Ising model on the square bilayer, with J₁, J₁′, W and h

The infinite square bilayer consists of the integer points (x, y, z) with z = 0 or 1, with metric R² = x² + y² + z². Each site has a spin σ = ±1, and H = Σ J σᵢσⱼ + Σ W σᵢσⱼσₖ − Σ h σᵢ, counting each pair once, with couplings labelled by symmetry class. W acts on every image of the right triangle (0,0,0), (1,0,0), (0,0,1) (4 per site).

class | R² | example | pairs per site
1 | 1 | (0,0,0) to (1,0,0), Δz = 0 | 2
1′ | 1 | (0,0,0) to (0,0,1), Δz = ±1 | 1/2

Bound the ground-state energy per site, E₀, for (J₁, J₁′, W, h) = (4, −1, 1, 21), (3, 1, −1, 1) and (−4, 3, 1, 2).

With spatial averages M = ⟨σ⟩, C = ⟨σᵢσⱼ⟩ and T = ⟨σᵢσⱼσₖ⟩, the energy per site is E = 2J₁C₁ + (1/2)J₁′C₁′ + 4WT − hM. An inequality that holds in every state of a small cluster can be averaged over all the cluster's symmetry images. That makes it a linear constraint on these moments in any configuration, periodic or not. Below, a, b, c, … are the values on a cluster's sites, in order, and brackets give the classes of their pairs. Each step adds a constraint that the last optimum violates, and minimizes E again. The steps were picked from a wider search, with the final certificate known.

For (4, −1, 1, 21), E = −21M + 8C₁ − (1/2)C₁′ + 4T. Term by term, E ≥ −67/2 at the moments (M, C₁, C₁′, T) = (1, −1, 1, −1).
On the pair a (0,0,0), b (1,0,0) [in class 1], L₁ = ⟨(1−a)(1−b)⟩ = 1 − 2M + C₁ ≥ 0. It was −2 at the last optimum; now linear programming gives E ≥ −35/2 at (1, 1, 1, −1).
On the right triangle a (0,0,0), b (1,0,0), c (0,0,1) [ac in class 1′; abc in T], ⟨(1−a)(1−b)(1+c) + (1+a)(1−b)(1−c)⟩ = 2 − 2M − 2C₁′ + 2T, so L₂ = 1 − M − C₁′ + T ≥ 0. It was −2; now E ≥ −33/2 at (1, 1, −1, −1).
On (0,0,0), (0,0,1) [in class 1′], L₃ = ⟨(1−a)(1−b)⟩ = 1 − 2M + C₁′ ≥ 0. It was −2; now E ≥ −27/2 at (1/3, −1/3, −1/3, −1).
On the square a (0,0,0), b (1,0,0), c (0,0,1), d (1,0,1), add these lines, whose means follow the arrows:
  ab + cd → 2C₁
  abc + abd + acd + bcd → 4T
Over 2⁴ states the least sum is −2, so L₄ = 1 + C₁ + 2T ≥ 0. It was −4/3; now E ≥ −25/2 at (1/2, 0, 0, −1/2).
The certificate is E + 25/2 = (29/4)L₁ + (5/2)L₂ + 2L₃ + (3/4)L₄, in which no term is negative. From above, a search of periodic cells suggests σ = −1 only at (0,0,0), with periods (1,1,0), (1,−1,0) (4-site cell). Per cell 4 of 8 and 1 of 2 pairs are antiparallel, which matches the optimum, so E₀ = −25/2.
Relative to the ordering energy (a uniformly random configuration’s energy minus this one’s), 25/2, the gap went 168%, 40%, 32%, 8.0%, 0, and dropping one constraint reopens it to 104% (L₁), 40% (L₂), 32% (L₃) or 8.0% (L₄). For general couplings the multipliers are (12J₁ − J₁′ − 12W + h)/8 on L₁, (4W + h − 4J₁ − J₁′)/4 on L₂, (J₁′ + 4W + h − 4J₁)/4 on L₃ and (4J₁ + J₁′ + 12W − h)/8 on L₄. Varying h alone, the proof holds for 13 ≤ h ≤ 27. Below 13 the structure is beaten by σ = −1 only where x + y ≡ 0 mod 2 (4-site cell), with moments (0, −1, 1, 0). Above 27 it is beaten by σ = +1 everywhere, with moments (1, 1, 1, 1).

For (3, 1, −1, 1), E = −M + 6C₁ + (1/2)C₁′ − 4T. With L₁ to L₄, E ≥ −21/2 at (0, −1, −1, 1).
On (0,0,0), (1,0,0), (0,0,1) [ab in class 1; abc in T], ⟨(1−a)(1−b)(1−c) + (1+a)(1+b)(1−c)⟩ = 2 − 2M + 2C₁ − 2T, so L₅ = 1 − M + C₁ − T ≥ 0. It was −1; now E ≥ −19/2 at (−1, −1, −1, 1).
On the sites of L₁, L₆ = ⟨(1+a)(1+b)⟩ = 1 + 2M + C₁ ≥ 0. It was −2; now E ≥ −13/2 at (0, −1, −1, 0).
The certificate is E + 13/2 = 4L₅ + (3/2)L₆ + (1/2)(1 + C₁) + (1/2)(1 + C₁′). Take σ = −1 only where x + y + z ≡ 0 mod 2 (4-site cell). Per cell 8 of 8 and 2 of 2 pairs are antiparallel, which matches the optimum, so E₀ = −13/2.
Relative to the ordering energy, 13/2, the gap went 62%, 46%, 0, and dropping one constraint reopens it to 62% (L₅) or 46% (L₆). As T = −L₅ − (1/2)L₆ + (3/2)(1 + C₁), any configuration within ε of E₀ has −(1/3)ε ≤ T ≤ 3ε.

For (−4, 3, 1, 2), E = −2M − 8C₁ + (3/2)C₁′ + 4T. With L₁ to L₆, E ≥ −27/2 at (0, 1, −1, −1).
On the sites of L₅, ⟨(1−a)(1+b)(1−c) + (1+a)(1−b)(1−c)⟩ = 2 − 2M − 2C₁ + 2T, so L₇ = 1 − M − C₁ + T ≥ 0. It was −1; now E ≥ −23/2 at (−1, 1, −1, −1).
On the sites of L₃, L₈ = ⟨(1+a)(1+b)⟩ = 1 + 2M + C₁′ ≥ 0. It was −2; now E ≥ −19/2 at (0, 1, −1, 0).
The certificate is E + 19/2 = 4L₇ + L₈ + 4(1 − C₁) + (1/2)(1 + C₁′). Take σ = −1 only where z ≡ 0 mod 2 (2-site cell). Per cell 0 of 4 and 1 of 1 pairs are antiparallel, which matches the optimum, so E₀ = −19/2.
Relative to the ordering energy, 19/2, the gap went 42%, 21%, 0, and dropping one constraint reopens it to 42% (L₇) or 21% (L₈). For general couplings the multipliers are 4W on L₇, (4W − h)/2 on L₈, −2J₁ − 4W on (1 − C₁) and (J₁′ − 4W + h)/2 on (1 + C₁′). Varying W alone, the proof holds for 1/2 ≤ W ≤ 5/4. Above 5/4 the structure is beaten by σ = −1 everywhere, with moments (−1, 1, 1, −1).

The searches whose results were kept took 0.4 s.